Magnetization steps of spins 3/2 on a ring of 6 with a dangling site on each vertex

All 12 sites have spin s = 3/2. H = Σ J Sᵢ·Sⱼ over 12 bonds:
J = 1 on 1–2, 1–6, 1–7, 2–3, 2–8, 3–4, 3–9, 4–5, 4–10, 5–6, 5–11, 6–12
Bound the lowest energy E(S) of each total spin. With M the total Sᶻ, which M are provably the ground state's in H − hM?

Bounds on E(S) are rounded outwards (lower ones down, upper ones up), and the largest ε is rounded up. Gaps, steps and percentages come from the printed numbers.

The polarized state has E(18) = 12×2.25 = 27. A magnon Σ uᵢS⁻ᵢ lowers this by ε if εuᵢ = Σⱼ J sⱼ(uᵢ − uⱼ). Here Σⱼ J sⱼ is 4.5 on {1…6} and 1.5 on {7…12}, which leads to ε(ε − 3)(ε² − (9/2)ε + 9/4)²(ε² − (15/2)ε + 27/4)²(ε² − 9ε + 9) = 0. The largest ε is the top root of ε² − 9ε + 9, just under 7.8542. With each spin split into 2s spins 1/2, magnons are bosons whose hard cores and SᶻSᶻ repulsion (J > 0) only raise the energy, so E(18 − k) ≥ 27 − 7.8542k, and ε is the saturation field.

For S = 14, split H − 7M into solvable pieces and their symmetry images, whose minima add up to a lower bound. S(A) sums the spins on the sites A, and a ⊗ b → c gives the sizes of two spins and of their sum. M′ is a piece's own M:
  0.5 S₁·S(2,7) − 1.75M′ is least at 3/2 ⊗ 3 → 5/2: 0.5×(−3.5) − 1.75×(5/2) = −6.125 [12 images]
Bonds in several pieces get their full J: 2×0.5 = 1 on 1–2, 1–7 (and bonds equivalent by symmetry). The pieces' fields total 4×1.75 = 7 on 1…6; 2×1.75 = 3.5 on 7…12. The field missing on single spins costs at most 6×3.5×(3/2) = 31.5. The sum is −12×6.125 − 31.5 = −105, so at M = S, E(S) ≥ −105 + 7S.

A moment bound minimizes ⟨H⟩ requiring only ⟨O†O⟩ ≥ 0 for spin polynomials O of a given degree (at degree 3, scalars and vectors on connected sites), and that S² acts as S(S+1) in the moments used. From degree 2 it also uses two facts about a sector's lowest state: ⟨[H, Sᵢ·Sⱼ×Sₖ]⟩ = 0, and ⟨[O, [H, O]]⟩ ≥ 0 for O = Σ c Sᵢ·Sⱼ. At S = 14 the sizes are 10 (<0.1 s), 232 (0.3 s) and 470 (0.5 s) moments. Certified bounds on E(S), with the pieces retuned for each S:
S | multiplets | magnons ≥ | pieces ≥ | degree 1 ≥ | degree 2 ≥ | degree 3 ≥ | trial ≤
17 | 11 | 19.145 | 18.000 | −2.606 | 18.938 | 19.145 | 19.146
16 | 66 | 11.291 | 9.000 | −8.762 | 11.524 | 11.791 | 11.828
15 | 286 | 3.437 | 0.000 | −14.308 | 4.755 | 5.068 | 5.131
14 | 989 | −4.417 | −7.000 | −19.261 | −1.374 | −1.030 | −0.947
13 | 2871 | −12.271 | −14.000 | −23.641 | −6.867 | −6.500 | −6.398
12 | 7216 | −20.126 | −21.000 | −27.475 | −11.732 | −11.350 | −11.225
11 | 16,016 | −27.980 | −24.500 | −30.797 | −15.983 | −15.586 | −15.436
10 | 31,812 | −35.834 | −26.500 | −33.644 | −19.632 | −19.222 | −19.045
9 | 57,068 | −43.688 | −28.500 | −36.063 | −22.699 | −22.276 | −22.078
8 | 93,016 | −51.542 | −30.500 | −38.101 | −25.196 | −24.790 | −24.586
7 | 138,216 | −59.397 | −32.000 | −39.802 | −27.198 | −26.832 | −26.635
6 | 187,396 | −67.251 | −33.000 | −41.208 | −28.789 | −28.470 | −28.291
5 | 231,308 | −75.105 | −33.500 | −42.354 | −30.038 | −29.767 | −29.610
4 | 258,192 | −82.959 | −34.000 | −43.270 | −30.997 | −30.774 | −30.643
3 | 256,816 | −90.813 | −34.500 | −43.978 | −31.709 | −31.533 | −31.430
2 | 220,286 | −98.668 | −35.000 | −44.495 | −32.210 | −32.073 | −31.999
1 | 149,226 | −106.522 | −35.500 | −44.833 | −32.527 | −32.418 | −32.370
0 | 52,844 | −114.376 | −36.000 | −45.001 | −32.678 | −32.580 | −32.553

Relative to the spectrum's width, about 27 + 32.553 = 59.553, the worst gaps to the trial energies are 137% for magnons (at S = 0), 16% for pieces (at S = 12), 37% for degree 1 (at S = 17), 1.0% for degree 2 (at S = 9) and 0.34% for degree 3 (at S = 8).

M = S is lowest wherever its trial energy − hS is below the lower bound − hS′ of every other spin S′. That proves these steps below saturation:
  M = 0 between h = 0 and −32.418 + 32.553 = 0.135
  M = 1 between h = −32.37 + 32.58 = 0.21 and −32.073 + 32.37 = 0.297
  M = 2 between h = −31.999 + 32.418 = 0.419 and −31.533 + 31.999 = 0.466
  M = 3 between h = −31.43 + 32.073 = 0.643 and −30.774 + 31.43 = 0.656
  M = 7 between h = −26.635 + 28.47 = 1.835 and −24.79 + 26.635 = 1.845
  M = 8 between h = −24.586 + 26.832 = 2.246 and −22.276 + 24.586 = 2.31
  M = 9 between h = −22.078 + 24.79 = 2.712 and −19.222 + 22.078 = 2.856
  M = 10 between h = −19.045 + 22.276 = 3.231 and −15.586 + 19.045 = 3.459
  M = 11 between h = −15.436 + 19.222 = 3.786 and −11.35 + 15.436 = 4.086
  M = 12 between h = −11.225 + 15.586 = 4.361 and −6.5 + 11.225 = 4.725
  M = 13 between h = −6.398 + 11.35 = 4.952 and −1.03 + 6.398 = 5.368
  M = 14 between h = −0.947 + 6.5 = 5.553 and 5.068 + 0.947 = 6.015
  M = 15 between h = 5.131 + 1.03 = 6.161 and 11.791 − 5.131 = 6.66
  M = 16 between h = 11.828 − 5.068 = 6.76 and 19.145 − 11.828 = 7.317
  M = 17 between h = 19.146 − 11.791 = 7.355 and 27 − 19.146 = 7.854
The widest of these, at 8/9 of the full M, spans 7.1% of the saturation field. The table leaves M = 4, 5 and 6 undecided. The graph is bipartite, so Lieb–Mattis gives S = 0 at h = 0 without any numerics.